Beyond T2 with three-electron density matrices: sulfur dioxide (SO₂) with S–O at 2.5 Å, (6e, 6o)

The model geometry is C2v, with these bond lengths in Å: each S–O 1.45. Angle: O1–S–O2 119°. From there S–O1 and S–O2 are set to 2.5 Å, the pieces moving rigidly. H is the Coulomb Hamiltonian of 6 electrons in the 6 natural orbitals of a ¹A₁ CASSCF/cc-pVDZ solution, with 13 inner orbitals (7 a₁, 2 b₁, 4 b₂) kept full. This finite model is defined by its integrals in double precision, and its lower bounds say nothing about the continuum.

Orbitals (C2v labels; main atomic weights):
1 (b₂): σ(S–O); O 2p 55%, S 3p 44%
2 (a₁): σ(S–O); O 2p 52%, S 3p 48%
3 (a₂): nonbonding π; O 2p 100%
4 (b₁): nonbonding π; O 2p 99%
5 (a₁): σ*(S–O); S 3p 52%, O 2p 47%
6 (b₂): σ*(S–O); S 3p 55%, O 2p 45%

The determinant Φ with occupations |222000⟩ lies at −546.4702 hartree. E is H's lowest singlet eigenvalue, in millihartree (mEh) from there, and −E will be called the correlation energy. How much of the gap that the two-electron conditions leave do the four three-electron conditions close, and which of them matter?

Energy bounds are rounded outwards (lower ones down, upper ones up). The gaps and percentages that follow come from the printed numbers, except the last sentence's shares, which are rounded to add up to 100%.

⟨H⟩ is linear in the one- and two-electron density matrices (the moments), so its minimum under conditions that every state obeys is a lower bound, here certified in interval arithmetic. The minimizing moments are called the optimum. With annihilators a, occupations n = a†a and their total N, ⟨B†B⟩ ≥ 0 for any linear combination B of monomials aa (D), a†a† (Q) or a†a (G). For aaa (T1) or a†aa (T2), the three-electron terms cancel in ⟨B†B + BB†⟩ ≥ 0. The moments are spin-invariant, and obey the sum rules ⟨X(N − 6)⟩ = ⟨XS_z⟩ = 0 for X = 1 or a†a.

Full CI (52 ¹A₁ functions) gives a state Ψ with the leading weights |222000⟩ 0.222, |220200⟩ 0.214, |121110⟩ 0.072, |211101⟩ 0.070, |112011⟩ 0.068, |110211⟩ 0.066. With such a weight, Φ may lie well above the Hartree–Fock determinant, which would make relative gaps look smaller. Ψ proves E ≤ −604.2950 and is numerically exact, so a lower bound's gap to that is its own slack. With two-electron moments alone:
conditions | E ≥ | gap | gap over −E | seconds
DQG | −619.37 | 15.075 | 2.5% | 0.1
DQG+T1 | −605.711 | 1.416 | 0.23% | 0.2
DQG+T1+T2 | −604.563 | 0.268 | 0.044% | 0.7

T1 and T2 each ask only that a sum of two squares be positive. With three-electron moments as further unknowns, each square can be held positive alone: ⟨B†B⟩ ≥ 0 for B of type aaa (D3) and a†a†a† (Q3), which add up to T1, and a†aa (E3) and a†a†a (F3), which add up to T2. The sum rules, now also with X = a†a†aa, tie the 20 electron triples to the 15 pairs. The unknowns grow from 117 to 827, and the new conditions are matrices of these sizes, by spatial symmetry.
operators | a₁ | a₂ | b₁ | b₂
D3, Q3, spin 1/2 | 18 | 17 | 17 | 18
D3, Q3, spin 3/2 | 4 | 6 | 6 | 4
E3, F3, spin 1/2 | 56 | 52 | 52 | 56
E3, F3, spin 3/2 | 22 | 23 | 23 | 22

Each line below adds some of them to DQG+T1+T2. An eigenvalue is the least value of a condition's mean square over B with coefficients of norm 1, and the last column has those below −10⁻⁵ of the conditions left out, at the optimum found. That optimum is uncertified. Its three-electron moments do not enter ⟨H⟩ and need not be unique, so one violated inequality can sometimes be mended at no cost, even where the whole condition cannot.
added | E ≥ | gap over −E | share of the DQG+T1+T2 gap closed | seconds | eigenvalues
D3 and Q3 | −604.549 | 0.042% | 5.2% | 2.0 | E3 −0.038, F3 −0.039
E3 | −604.3185 | 0.0039% | 91% | 2.6 | D3 −0.00003, Q3 −0.0016, F3 −0.0017
F3 | −604.3168 | 0.0036% | 92% | 2.9 | D3 −0.00063, Q3 −0.00006, E3 −0.00065
E3 and F3 | −604.3034 | 0.0014% | 97% | 3.0 | D3 −0.00002, Q3 −0.00002
all four | −604.3032 | 0.0014% | 97% | 3.3 | –

With D3 and Q3, the optimum violates F3, for example on orbitals 2 [σ(S–O)] and 3, 4 [nonbonding π]. Take B₁ = a†₂↑a†₃↓a₄↓, B₂ = a†₂↑a†₄↓a₃↓, B₃ = a†₂↑a†₄↑a₃↑ and B₄ = a†₂↑a†₃↑a₄↑, with B₁†B₂ = B₃†B₄ = 0.
rounded mean of | Ψ | optimum
B₁†B₁ = (1−n₂↑)(1−n₃↓)n₄↓ = n₄↓ − n₂↑n₄↓ − n₃↓n₄↓ + n₂↑n₃↓n₄↓ | 0.11369 | 0.11413
B₂†B₂ = (1−n₂↑)n₃↓(1−n₄↓) | 0.11621 | 0.11367
B₃†B₃ = (1−n₂↑)n₃↑(1−n₄↑) | 0.11644 | 0.11013
B₄†B₄ = (1−n₂↑)(1−n₃↑)n₄↑ | 0.11345 | 0.10762
B₁†B₃ = (1−n₂↑)a†₄↑a†₄↓a₃↓a₃↑ | −0.09908 | −0.09772
B₁†B₄ = −(1−n₂↑)a†₃↑a†₄↓a₄↑a₃↓ | −0.01585 | −0.01767
B₂†B₃ = −(1−n₂↑)a†₃↓a†₄↑a₄↓a₃↑ | −0.01585 | −0.01767
B₂†B₄ = (1−n₂↑)a†₃↑a†₃↓a₄↓a₄↑ | −0.09908 | −0.09772
For B = B₁ + B₂ + B₃ + B₄, the last column gives ⟨B†B⟩ = 0.11413 + 0.11367 + 0.11013 + 0.10762 − 2×0.09772 − 2×0.01767 − 2×0.01767 − 2×0.09772 = −0.01601, against 0.00007 in Ψ. T2 lets this pass, because the optimum's ⟨BB†⟩ is just large enough to make up for it. Imposing this 4×4 block alone gains next to nothing.

With E3, the optimum violates F3, for example on orbitals 1, 2 [σ(S–O)], 3 [nonbonding π] and 5, 6 [σ*(S–O)]. Take B₁ = a†₅↓a†₆↑a₃↓, B₂ = a†₅↑a†₆↓a₃↓, B₃ = a†₁↑a†₂↓a₃↓ and B₄ = a†₁↓a†₂↑a₃↓.
rounded mean of | Ψ | optimum
B₁†B₁ = n₃↓(1−n₅↓)(1−n₆↑) = n₃↓ − n₃↓n₅↓ − n₃↓n₆↑ + n₃↓n₅↓n₆↑ | 0.29282 | 0.29327
B₂†B₂ = n₃↓(1−n₅↑)(1−n₆↓) | 0.29201 | 0.29273
B₃†B₃ = (1−n₁↑)(1−n₂↓)n₃↓ | 0.06609 | 0.06417
B₄†B₄ = (1−n₁↓)(1−n₂↑)n₃↓ | 0.06554 | 0.06381
B₁†B₂ = n₃↓a†₅↑a†₆↓a₆↑a₅↓ | −0.03017 | −0.02962
B₁†B₃ = n₃↓a†₁↑a†₂↓a₆↑a₅↓ | 0.08294 | 0.08232
B₁†B₄ = n₃↓a†₁↓a†₂↑a₆↑a₅↓ | −0.09332 | −0.09199
B₂†B₃ = n₃↓a†₁↑a†₂↓a₆↓a₅↑ | −0.09332 | −0.09208
B₂†B₄ = n₃↓a†₁↓a†₂↑a₆↓a₅↑ | 0.08221 | 0.08184
B₃†B₄ = n₃↓a†₁↓a†₂↑a₂↓a₁↑ | −0.03012 | −0.02861
For B = B₁ − B₂ − 2B₃ + 2B₄, the last column gives ⟨B†B⟩ = 0.29327 + 0.29273 + 4×0.06417 + 4×0.06381 + 2×0.02962 − 4×0.08232 − 4×0.09199 − 4×0.09208 − 4×0.08184 + 8×0.02861 = −0.00688, against 0.00549 in Ψ. T2 lets this pass, because the optimum's ⟨BB†⟩ is about 1.3, which makes up for it. Imposing this 4×4 block alone gains next to nothing.

With F3, the optimum violates E3, for example on orbitals 1, 2 [σ(S–O)], 3 [nonbonding π] and 5, 6 [σ*(S–O)]. Take B₁ = a†₃↓a₁↓a₁↑, B₂ = a†₃↓a₂↓a₂↑, B₃ = a†₃↓a₅↓a₅↑ and B₄ = a†₃↓a₆↓a₆↑.
rounded mean of | Ψ | optimum
B₁†B₁ = n₁↑n₁↓(1−n₃↓) = n₁↑n₁↓ − n₁↑n₁↓n₃↓ | 0.30167 | 0.30019
B₂†B₂ = n₂↑n₂↓(1−n₃↓) | 0.28577 | 0.28416
B₃†B₃ = (1−n₃↓)n₅↑n₅↓ | 0.08429 | 0.08365
B₄†B₄ = (1−n₃↓)n₆↑n₆↓ | 0.06466 | 0.06420
B₁†B₂ = (1−n₃↓)a†₁↑a†₁↓a₂↓a₂↑ | 0.02149 | 0.02188
B₁†B₃ = (1−n₃↓)a†₁↑a†₁↓a₅↓a₅↑ | −0.06823 | −0.06838
B₁†B₄ = (1−n₃↓)a†₁↑a†₁↓a₆↓a₆↑ | −0.09868 | −0.09803
B₂†B₃ = (1−n₃↓)a†₂↑a†₂↓a₅↓a₅↑ | −0.11333 | −0.11264
B₂†B₄ = (1−n₃↓)a†₂↑a†₂↓a₆↓a₆↑ | −0.06544 | −0.06590
B₃†B₄ = (1−n₃↓)a†₅↑a†₅↓a₆↓a₆↑ | 0.02098 | 0.02111
For B = 6B₁ + 7B₂ + 11B₃ + 13B₄, the last column gives ⟨B†B⟩ = 36×0.30019 + 49×0.28416 + 121×0.08365 + 169×0.06420 + 84×0.02188 − 132×0.06838 − 156×0.09803 − 154×0.11264 − 182×0.06590 + 286×0.02111 = −0.08169, against 0.03158 in Ψ. T2 lets this pass, because the optimum's ⟨BB†⟩ is about 48, which makes up for it. Imposing this 4×4 block alone gains next to nothing.

The optima can be compared with Ψ. In this selection, n with no arrow counts both spins, and S is an orbital's spin.
rounded mean of | Ψ | all four | DQG+T1+T2 | DQG
n₁ | 1.479 | 1.479 | 1.483 | 1.526
n₂ | 1.413 | 1.413 | 1.412 | 1.433
n₃ | 1.012 | 1.013 | 1.020 | 1.041
n₄ | 0.988 | 0.987 | 0.981 | 0.959
n₅ | 0.594 | 0.594 | 0.594 | 0.571
n₆ | 0.514 | 0.514 | 0.511 | 0.469
a†₄↑a†₄↓a₃↓a₃↑ | −0.381 | −0.381 | −0.382 | −0.452
a†₅↑a†₅↓a₂↓a₂↑ | −0.230 | −0.230 | −0.237 | −0.298
a†₆↑a†₆↓a₁↓a₁↑ | −0.201 | −0.201 | −0.208 | −0.286
S₅·S₆ | −0.089 | −0.089 | −0.089 | −0.122
S₁·S₂ | −0.089 | −0.089 | −0.089 | −0.109

So −604.3032 ≤ E ≤ −604.2950. The three-electron conditions divide the gap by about 0.268/0.0082 = 33, for 4.7 times the run time. What is left is the sum of the certificate's squares in Ψ. In the one found, before rounding, F3 holds 50%, E3 holds 42%, Q3 holds 5% and D3 holds 3%.